Choosing moments to bound the energy of an acyclic C₁₂H₁₄ hydrocarbon in the Hubbard model

The molecule is C₁₂H₁₄, with the SMILES C=CC(C=C)=CC=C(C=C)C=C. Its 12 carbons, numbered in that order, have one π orbital each, and the 11 bonds are 1–2–3–4–5, 6–7–8–9–10, 11–12, 3–6 and 8–11. The Hamiltonian is H = −t Σ hᵢⱼ + U Σ nᵢ↑nᵢ↓, where hᵢⱼ = Σσ (c†ᵢσ cⱼσ + h.c.) hops along a bond. Here t = 1 and U = 1.5, so energies are in units of t.

E₀ is the lowest energy of this finite lattice model with 12 π electrons. Which of 10 families of constraints raise a lower bound on it most cheaply?

Bounds are rounded outwards (lower ones down, upper ones up). Unless stated otherwise, gaps and percentages come from the printed numbers.

The Hückel levels are ±2.115, ±1.861, ±1 (three times) and ±0.254, so 12 free electrons close a shell below a gap of 0.508, at a total of −14.46. With the interaction, the best determinant found, which breaks spin symmetry with |n↑ − n↓| up to 0.22, gives E₀ ≤ −9.964, and a Lanczos vector of spin 0 over 853,776 determinants gives E₀ ≤ −10.556. Their difference, 0.592, serves as the correlation energy.

A ground state makes the matrix ⟨A†B⟩ positive semidefinite for A, B in any list of operators, and has ⟨A†(Σnᵢ − 12)⟩ = 0, so the least ⟨H⟩ under these conditions is a lower bound. The first list has 1, cᵢσ, nᵢ, nᵢ↑nᵢ↓, cᵢ↑cᵢ↓, the spins Sᵢ and their adjoints. Averaging over spin rotations, particle–hole conjugation and the eight permutations of the atoms that preserve H leaves 91 unknown moments, and the bound is −14.460, which up to rounding is no better than dropping the interaction. No state has the optimal moments found. They make atom 2 empty, single and double with probabilities p₀ = 0.000, p₁ = 1.000 and p₂ = 0.000, for which Cauchy–Schwarz limits √(⟨h₁₂⟩² + ⟨h₂₃⟩²) to √(8p₁)(√p₀ + √p₂) = 0.00, yet they have √(1.759² + 0.898²) = 1.97.

At atom 3 the equations of motion are
  [c₃↑, H] = −c₂↑ − c₄↑ − c₆↑ + 1.5n₃↓c₃↑,
  [n₃↓c₃↑, H] = 1.5n₃↓c₃↑ − (n₃↓c₂↑ − S⁻₃c₂↓ + c†₂↓c₃↑c₃↓) − (n₃↓c₄↑ − S⁻₃c₄↓ + c†₄↓c₃↑c₃↓) − (n₃↓c₆↑ − S⁻₃c₆↓ + c†₆↓c₃↑c₃↓).
They suggest some of these 10 candidates, each taken together with adjoints, spin-rotated images and i ↔ j:
- Hubbard operators: nᵢ↓cᵢ↑ on the 12 atoms
- hops: Σσ c†ᵢσ cⱼσ on the 11 bonds
- singlet pairs: cᵢ↑cⱼ↓ − cᵢ↓cⱼ↑ on the 11 bonds
- spin-dressed electrons: Sᶻᵢcⱼ↑ + S⁻ᵢcⱼ↓ on the 11 bonds
- charge-dressed electrons: nᵢcⱼ↑ on the 11 bonds
- spin-3/2 operators: S⁺ᵢcⱼ↓ on the 11 bonds
- spin-dressed Hubbard operators: Sᶻᵢ(nⱼ↓ − ½)cⱼ↑ + S⁻ᵢ(nⱼ↑ − ½)cⱼ↓ on the 11 bonds
- distant spin dressings: Sᶻᵢcₖ↑ + S⁻ᵢcₖ↓ on the 12 pairs i, k two bonds apart
- distant pairs: cᵢσ cₖσ′ on the 12 pairs i, k two bonds apart
- three-site operators: the spin-½ parts of c†cc, one factor per atom, on the 12 connected triples

Each round tries every candidate left. The table gives the share of the remaining gap that it closes, and in brackets the moments that it adds. Of those that close at least 2% and a third of the round's largest share, the best per added moment is kept. A row ends when its family is kept. We stop after six rounds. Figures for sets whose bounds aren't printed use unrounded values.

candidate | round 1 | round 2 | round 3 | round 4 | round 5 | round 6
Hubbard operators | 91% (25)
hops | 50% (55) | 0% (55) | 0% (55) | 0% (55) | 0% (48) | 0% (48)
singlet pairs | 48% (15) | 0% (15) | 0% (15) | 0% (15) | 0% (15) | 0% (15)
spin-dressed electrons | 0% (54) | 56% (75)
charge-dressed electrons | 65% (54) | 22% (75) | 16% (111) | 8% (111) | 11% (142) | 8% (178)
spin-3/2 operators | 0% (36) | 0% (32) | 19% (21)
spin-dressed Hubbard operators | 0% (61) | 27% (75) | 31% (108) | 24% (108) | 34% (146)
distant spin dressings | 0% (57) | 37% (83) | 43% (128) | 30% (120)
distant pairs | 0% (69) | 0% (62) | 1% (62) | 0% (62) | 0% (57) | 0% (57)
three-site operators | 0% (272) | 17% (336) | 41% (457) | 28% (453) | 41% (557) | 34% (685)

round | added | moments | largest block | seconds for the kept set | E₀ ≥ | gap/correlation energy
1 | Hubbard operators | 116 | 8 | 0.1 | −10.907 | 59%
2 | spin-dressed electrons | 191 | 15 | 0.2 | −10.712 | 26%
3 | spin-3/2 operators | 212 | 15 | 0.2 | −10.683 | 21%
4 | distant spin dressings | 332 | 22 | 0.3 | −10.645 | 15%
5 | spin-dressed Hubbard operators | 478 | 29 | 0.5 | −10.615 | 10%
6 | three-site operators | 1163 | 50 | 3.3 | −10.595 | 6.6%

The spin-dressed electrons work together with the Hubbard operators: they raise the bound by under 0.001 in round 1, but by 0.195 in round 2. Once the Hubbard operators are in, the gain from charge-dressed electrons falls from 2.535 to 0.078. Leaving one family out of the final set multiplies its gap by 67 (Hubbard operators), 2.4 (spin-dressed electrons), 1.00 (spin-3/2 operators), 1.86 (distant spin dressings), 1.35 (spin-dressed Hubbard operators) and 1.51 (three-site operators).

Here are some uncertified moments of the optima found, beside the symmetry-averaged trial state's. Spin correlations are left out where the energy needn't fix them yet.

moment | round 1 | round 2 | round 6 | trial state
⟨n₁↑n₁↓⟩ | 0.133 | 0.151 | 0.160 | 0.166
⟨n₂↑n₂↓⟩ | 0.175 | 0.183 | 0.186 | 0.187
⟨n₃↑n₃↓⟩ | 0.164 | 0.186 | 0.199 | 0.203
⟨n₆↑n₆↓⟩ | 0.159 | 0.178 | 0.188 | 0.194
⟨h₁₂⟩ | 1.610 | 1.636 | 1.653 | 1.673
⟨h₂₃⟩ | 0.938 | 0.908 | 0.886 | 0.864
⟨h₃₆⟩ | 1.135 | 1.212 | 1.266 | 1.297
⟨h₆₇⟩ | 1.253 | 1.206 | 1.152 | 1.127
⟨S₁·S₂⟩ | – | −0.397 | −0.393 | −0.398
⟨S₂·S₃⟩ | – | −0.145 | −0.108 | −0.098
⟨S₃·S₆⟩ | – | −0.237 | −0.228 | −0.229
⟨S₆·S₇⟩ | – | −0.225 | −0.191 | −0.171

The mean occupations per one-electron orbital, each rounded on its own, are:

level | round 1 | round 2 | round 6 | trial state
−2.115 | 1.985 | 1.978 | 1.975 | 1.976
−1.861 | 1.980 | 1.974 | 1.974 | 1.973
−1.000 | 1.936 | 1.944 | 1.947 | 1.945
−0.254 | 1.561 | 1.744 | 1.812 | 1.878
0.254 | 0.439 | 0.256 | 0.188 | 0.122
1.000 | 0.064 | 0.056 | 0.053 | 0.055
1.861 | 0.020 | 0.026 | 0.026 | 0.027
2.115 | 0.015 | 0.022 | 0.025 | 0.024

With the multipliers checked in interval arithmetic, the families kept give −10.595 ≤ E₀ ≤ −10.556. For other values of U, here is the bracket with the first list and Hubbard operators, and the share of it that one more family closes.

U | 1 | 2 | 4 | 8 | 16
E₀ ≤ | −11.725 | −9.516 | −6.498 | −3.717 | −1.937
E₀ ≥ | −11.912 | −10.030 | −7.453 | −4.734 | −2.628
hops | 0% | 0% | 0% | 0% | 0%
singlet pairs | 0% | 0% | 0% | 0% | 0%
spin-dressed electrons | 55% | 56% | 55% | 56% | 59%
charge-dressed electrons | 24% | 21% | 18% | 19% | 17%
spin-3/2 operators | 0% | 0% | 0% | 0% | 0%
spin-dressed Hubbard operators | 27% | 28% | 33% | 54% | 62%
distant spin dressings | 40% | 35% | 28% | 21% | 11%
distant pairs | 0% | 0% | 0% | 0% | 0%
three-site operators | 17% | 17% | 16% | 12% | 6%